From DQG towards DQG+T1+T2, one inequality at a time: HAsNH, (4e, 4o)

The model geometry is planar Cs, with these bond lengths in Å: As–N 1.71; N–H1 1.03; As–H2 1.54. Angles: H1–N–As 107°, H2–As–N 97°. Dihedral: H1–N–As–H2 180°. H is the Coulomb Hamiltonian of 4 electrons in the 4 natural orbitals of a ¹A′ CASSCF/cc-pVDZ solution, with 19 inner orbitals (15 a′, 4 a″) kept full. This finite model is defined by its integrals in double precision, and its lower bounds say nothing about the continuum.

Orbitals (Cs labels; main atomic weights):
1 (a′): σ(N–H1); N 2p 55%, H1 1s 37%
2 (a″): π(As–N); N 2p 54%, As 4p 45%
3 (a″): π*(As–N); As 4p 54%, N 2p 46%
4 (a′): σ*(N–H1); H1 1s 56%, N 2p 28%

The determinant Φ with occupations |2200⟩ lies at −2289.7170 hartree. E is H's lowest singlet eigenvalue, in millihartree (mEh) from there, and −E will be called the correlation energy. Starting from the DQG lower bound, how much does each short violated inequality of type T1 or T2 buy?

Energy bounds are rounded outwards (lower ones down, upper ones up). The gaps and percentages that follow come from the printed numbers.

⟨H⟩ is linear in the one- and two-electron density matrices (the moments), so its minimum under conditions that every state obeys is a lower bound, here certified in interval arithmetic. The minimizing moments are called the optimum. With annihilators a, occupations n = a†a and their total N, ⟨B†B⟩ ≥ 0 for any linear combination B of monomials aa (D), a†a† (Q) or a†a (G). For aaa (T1) or a†aa (T2), the three-electron terms cancel in ⟨B†B + BB†⟩ ≥ 0. The moments are spin-invariant, and obey the sum rules ⟨X(N − 4)⟩ = ⟨XS_z⟩ = 0 for X = 1 or a†a.

Full CI (12 ¹A′ functions) gives a state Ψ with the leading weights |2200⟩ 0.9157, |2020⟩ 0.0707, |0202⟩ 0.0085, |1111⟩ 0.0041, |0022⟩ 0.0009 and occupations 1.977, 1.853, 0.147, 0.023. Ψ proves E ≤ −66.1636 and is numerically exact, so a lower bound's gap to that is its own slack. DQG gives E ≥ −68.33, a gap of 3.3% of the correlation energy, and DQG+T1+T2 gives E ≥ −66.2012 (0.057%, in 0.04 s). Each step below finds a few monomials that expose a violation in the last optimum, imposes the condition on all their combinations (a small block of its matrix), and minimizes again. Progress is given as a share of the way from DQG to DQG+T1+T2. Moments are uncertified, and those of the DQG optimum include the occupations 1.975, 1.850, 0.150, 0.025.

Step 1. The optimum violates T2 on orbitals 1 [σ(N–H1)], 2 [π(As–N)], 3 [π*(As–N)] and 4 [σ*(N–H1)]. Take B₁ = a†₃↓a₄↑a₂↓ and B₂ = a†₃↓a₃↑a₁↓ (braces are anticommutators).
rounded mean of | Ψ | DQG
{B₁†, B₁} = n₂↓(1−n₃↓)n₄↑ + (1−n₂↓)n₃↓(1−n₄↑) = n₃↓ − n₂↓n₃↓ + n₂↓n₄↑ − n₃↓n₄↑ | 0.0798 | 0.0784
{B₂†, B₂} = n₁↓n₃↑(1−n₃↓) + (1−n₁↓)(1−n₃↑)n₃↓ | 0.0014 | −0.0002
{B₁†, B₂} = [(1−n₃↓) + n₃↓]a†₂↓a†₄↑a₃↑a₁↓ = a†₂↓a†₄↑a₃↑a₁↓ | −0.0067 | −0.0105
The last column's −0.0002 for B₂ is already impossible, and the cross term makes it worse. For B = B₁ + 5B₂, ⟨B†B + BB†⟩ = 0.0784 − 25×0.0002 − 10×0.0105 = −0.0316, against 0.0478 in Ψ. Then E ≥ −68.11, up by 0.22, and 10% of the way.

Step 2. The optimum violates T2 on orbitals 1 [σ(N–H1)], 2 [π(As–N)], 3 [π*(As–N)] and 4 [σ*(N–H1)]. Take B₁ = a†₁↑a₃↑a₂↑ and B₂ = a†₂↓a₄↓a₂↑.
rounded mean of | Ψ | after step 1
{B₁†, B₁} = (1−n₁↑)n₂↑n₃↑ + n₁↑(1−n₂↑)(1−n₃↑) = n₁↑ − n₁↑n₂↑ − n₁↑n₃↑ + n₂↑n₃↑ | 0.0008 | 0.0001
{B₂†, B₂} = n₂↑(1−n₂↓)n₄↓ + (1−n₂↑)n₂↓(1−n₄↓) | 0.0014 | 0.0000
{B₁†, B₂} = −[n₂↑ + (1−n₂↑)]a†₂↓a†₃↑a₄↓a₁↑ = −a†₂↓a†₃↑a₄↓a₁↑ | −0.0003 | −0.0016
In the last column B₂ has a mean square of about zero, which by Cauchy–Schwarz leaves no room for such a cross term. For B = B₁ + B₂, ⟨B†B + BB†⟩ = 0.0001 + 0.0000 − 2×0.0016 = −0.0031, against 0.0016 in Ψ. Then E ≥ −67.90, up by 0.21, and 20% of the way.

Step 3. The optimum violates T2 on orbitals 1 [σ(N–H1)], 2 [π(As–N)], 3 [π*(As–N)] and 4 [σ*(N–H1)]. Take B₁ = a†₄↓a₃↓a₃↑ and B₂ = a†₁↓a₃↑a₂↓.
rounded mean of | Ψ | after step 2
{B₁†, B₁} = n₃↑n₃↓(1−n₄↓) + (1−n₃↑)(1−n₃↓)n₄↓ = n₄↓ + n₃↑n₃↓ − n₃↑n₄↓ − n₃↓n₄↓ | 0.0793 | 0.0792
{B₂†, B₂} = (1−n₁↓)n₂↓n₃↑ + n₁↓(1−n₂↓)(1−n₃↑) | 0.0029 | 0.0023
{B₁†, B₂} = −[n₃↑ + (1−n₃↑)]a†₁↓a†₃↓a₄↓a₂↓ = −a†₁↓a†₃↓a₄↓a₂↓ | 0.0132 | 0.0156
In the last column the cross term's size exceeds the Cauchy–Schwarz limit √(0.0792×0.0023) = 0.0135. For B = B₁ − 4B₂, ⟨B†B + BB†⟩ = 0.0792 + 16×0.0023 − 8×0.0156 = −0.0088, against 0.0201 in Ψ. Then E ≥ −67.80, up by 0.10, and 25% of the way.

Step 4. The optimum violates T1 on orbitals 2 [π(As–N)], 3 [π*(As–N)] and 4 [σ*(N–H1)]. Take B₁ = a₄↑a₃↑a₂↓ and B₂ = a₄↓a₃↑a₂↑.
rounded mean of | Ψ | after step 3
{B₁†, B₁} = n₂↓n₃↑n₄↑ + (1−n₂↓)(1−n₃↑)(1−n₄↑) = 1 − n₂↓ − n₃↑ − n₄↑ + n₂↓n₃↑ + n₂↓n₄↑ + n₃↑n₄↑ | 0.0007 | 0.0004
{B₂†, B₂} = n₂↑n₃↑n₄↓ + (1−n₂↑)(1−n₃↑)(1−n₄↓) | 0.0007 | 0.0004
{B₁†, B₂} = [n₃↑ + (1−n₃↑)]a†₂↓a†₄↑a₄↓a₂↑ = a†₂↓a†₄↑a₄↓a₂↑ | 0.0007 | 0.0011
In the last column the cross term's size exceeds the Cauchy–Schwarz limit √(0.0004×0.0004) = 0.0004. For B = B₁ − B₂, ⟨B†B + BB†⟩ = 0.0004 + 0.0004 − 2×0.0011 = −0.0014, against 0.0000 in Ψ. Then E ≥ −67.75, up by 0.05, and 27% of the way.

Step 5. The optimum violates T1 on orbitals 1 [σ(N–H1)], 2 [π(As–N)] and 3 [π*(As–N)]. Take B₁ = a₃↑a₁↓a₁↑ and B₂ = a₃↑a₂↓a₂↑.
rounded mean of | Ψ | after step 4
{B₁†, B₁} = n₁↑n₁↓n₃↑ + (1−n₁↑)(1−n₁↓)(1−n₃↑) = 1 − n₁↑ − n₁↓ − n₃↑ + n₁↑n₁↓ + n₁↑n₃↑ + n₁↓n₃↑ | 0.0791 | 0.0787
{B₂†, B₂} = n₂↑n₂↓n₃↑ + (1−n₂↑)(1−n₂↓)(1−n₃↑) | 0.0001 | 0.0000
{B₁†, B₂} = [n₃↑ + (1−n₃↑)]a†₁↑a†₁↓a₂↓a₂↑ = a†₁↑a†₁↓a₂↓a₂↑ | 0.0031 | 0.0079
For B = B₁ − 7B₂, the last column gives ⟨B†B + BB†⟩ = 0.0787 + 49×0.0000 − 14×0.0079 = −0.0319, against 0.0406 in Ψ. Then E ≥ −67.58, up by 0.17, and 35% of the way.

Step 6. The optimum violates T1 on orbitals 1 [σ(N–H1)], 2 [π(As–N)], 3 [π*(As–N)] and 4 [σ*(N–H1)]. Take B₁ = a₄↑a₂↓a₂↑ and B₂ = a₃↑a₂↑a₁↓.
rounded mean of | Ψ | after step 5
{B₁†, B₁} = n₂↑n₂↓n₄↑ + (1−n₂↑)(1−n₂↓)(1−n₄↑) = 1 − n₂↑ − n₂↓ − n₄↑ + n₂↑n₂↓ + n₂↑n₄↑ + n₂↓n₄↑ | 0.0791 | 0.0778
{B₂†, B₂} = n₁↓n₂↑n₃↑ + (1−n₁↓)(1−n₂↑)(1−n₃↑) | 0.0007 | 0.0000
{B₁†, B₂} = −[n₂↑ + (1−n₂↑)]a†₂↓a†₄↑a₃↑a₁↓ = −a†₂↓a†₄↑a₃↑a₁↓ | 0.0067 | 0.0096
In the last column B₂ has a mean square of about zero, which by Cauchy–Schwarz leaves no room for such a cross term. For B = B₁ − 6B₂, ⟨B†B + BB†⟩ = 0.0778 + 36×0.0000 − 12×0.0096 = −0.0374, against 0.0239 in Ψ. Then E ≥ −67.31, up by 0.27, and 48% of the way.

Step 7. The optimum violates T1 on orbitals 1 [σ(N–H1)], 2 [π(As–N)], 3 [π*(As–N)] and 4 [σ*(N–H1)]. Take B₁ = a₄↑a₃↑a₁↓ and B₂ = a₃↓a₃↑a₂↑.
rounded mean of | Ψ | after step 6
{B₁†, B₁} = n₁↓n₃↑n₄↑ + (1−n₁↓)(1−n₃↑)(1−n₄↑) = 1 − n₁↓ − n₃↑ − n₄↑ + n₁↓n₃↑ + n₁↓n₄↑ + n₃↑n₄↑ | 0.0007 | 0.0013
{B₂†, B₂} = n₂↑n₃↑n₃↓ + (1−n₂↑)(1−n₃↑)(1−n₃↓) | 0.0001 | 0.0000
{B₁†, B₂} = [n₃↑ + (1−n₃↑)]a†₁↓a†₄↑a₃↓a₂↑ = a†₁↓a†₄↑a₃↓a₂↑ | 0.0003 | 0.0014
For B = B₁ − B₂, the last column gives ⟨B†B + BB†⟩ = 0.0013 + 0.0000 − 2×0.0014 = −0.0015, against 0.0002 in Ψ. Then E ≥ −67.21, up by 0.10, and 53% of the way.

Step 8. The optimum violates T1 on orbitals 1 [σ(N–H1)], 2 [π(As–N)], 3 [π*(As–N)] and 4 [σ*(N–H1)]. Take B₁ = a₃↑a₁↓a₁↑, B₂ = a₄↑a₂↑a₁↓ and B₃ = a₃↓a₃↑a₂↑.
rounded mean of | Ψ | after step 7
{B₁†, B₁} = n₁↑n₁↓n₃↑ + (1−n₁↑)(1−n₁↓)(1−n₃↑) = 1 − n₁↑ − n₁↓ − n₃↑ + n₁↑n₁↓ + n₁↑n₃↑ + n₁↓n₃↑ | 0.0791 | 0.0784
{B₂†, B₂} = n₁↓n₂↑n₄↑ + (1−n₁↓)(1−n₂↑)(1−n₄↑) | 0.0027 | 0.0027
{B₃†, B₃} = n₂↑n₃↑n₃↓ + (1−n₂↑)(1−n₃↑)(1−n₃↓) | 0.0001 | 0.0002
{B₁†, B₂} = −[n₁↓ + (1−n₁↓)]a†₁↑a†₃↑a₄↑a₂↑ = −a†₁↑a†₃↑a₄↑a₂↑ | 0.0132 | 0.0151
{B₁†, B₃} = −[n₃↑ + (1−n₃↑)]a†₁↑a†₁↓a₃↓a₂↑ = −a†₁↑a†₁↓a₃↓a₂↑ | 0.0000 | −0.0006
{B₂†, B₃} = −[n₂↑ + (1−n₂↑)]a†₁↓a†₄↑a₃↓a₃↑ = −a†₁↓a†₄↑a₃↓a₃↑ | 0.0000 | 0.0008
For B = B₁ − 4B₂ + 3B₃, the last column gives ⟨B†B + BB†⟩ = 0.0784 + 16×0.0027 + 9×0.0002 − 8×0.0151 − 6×0.0006 − 24×0.0008 = −0.0202, against 0.0176 in Ψ. Then E ≥ −67.13, up by 0.08, and 56% of the way.

Some later steps, taken in the same way:
step | type | the block's lowest eigenvalue | E ≥ | of the way | gap over −E
10 | T1 | −0.00046 | −66.73 | 75% | 0.86%
15 | T1 | −0.00019 | −66.57 | 83% | 0.61%
20 | T1 | −0.000060 | −66.48 | 87% | 0.48%
30 | T1 | −0.000020 | −66.44 | 89% | 0.42%
40 | T1 | −0.000005 | −66.42 | 90% | 0.39%

At step 10, withdrawing the block of step 1, 2, 3, 4, 5, 6, 7 or 8 would cost under 0.01, under 0.01, under 0.01, 0.41, 0.17, 0.04, 0.05 or 0.02 mEh. After step 40, the whole matrices still have an eigenvalue of −0.00016 in T1 and −0.00067 in T2.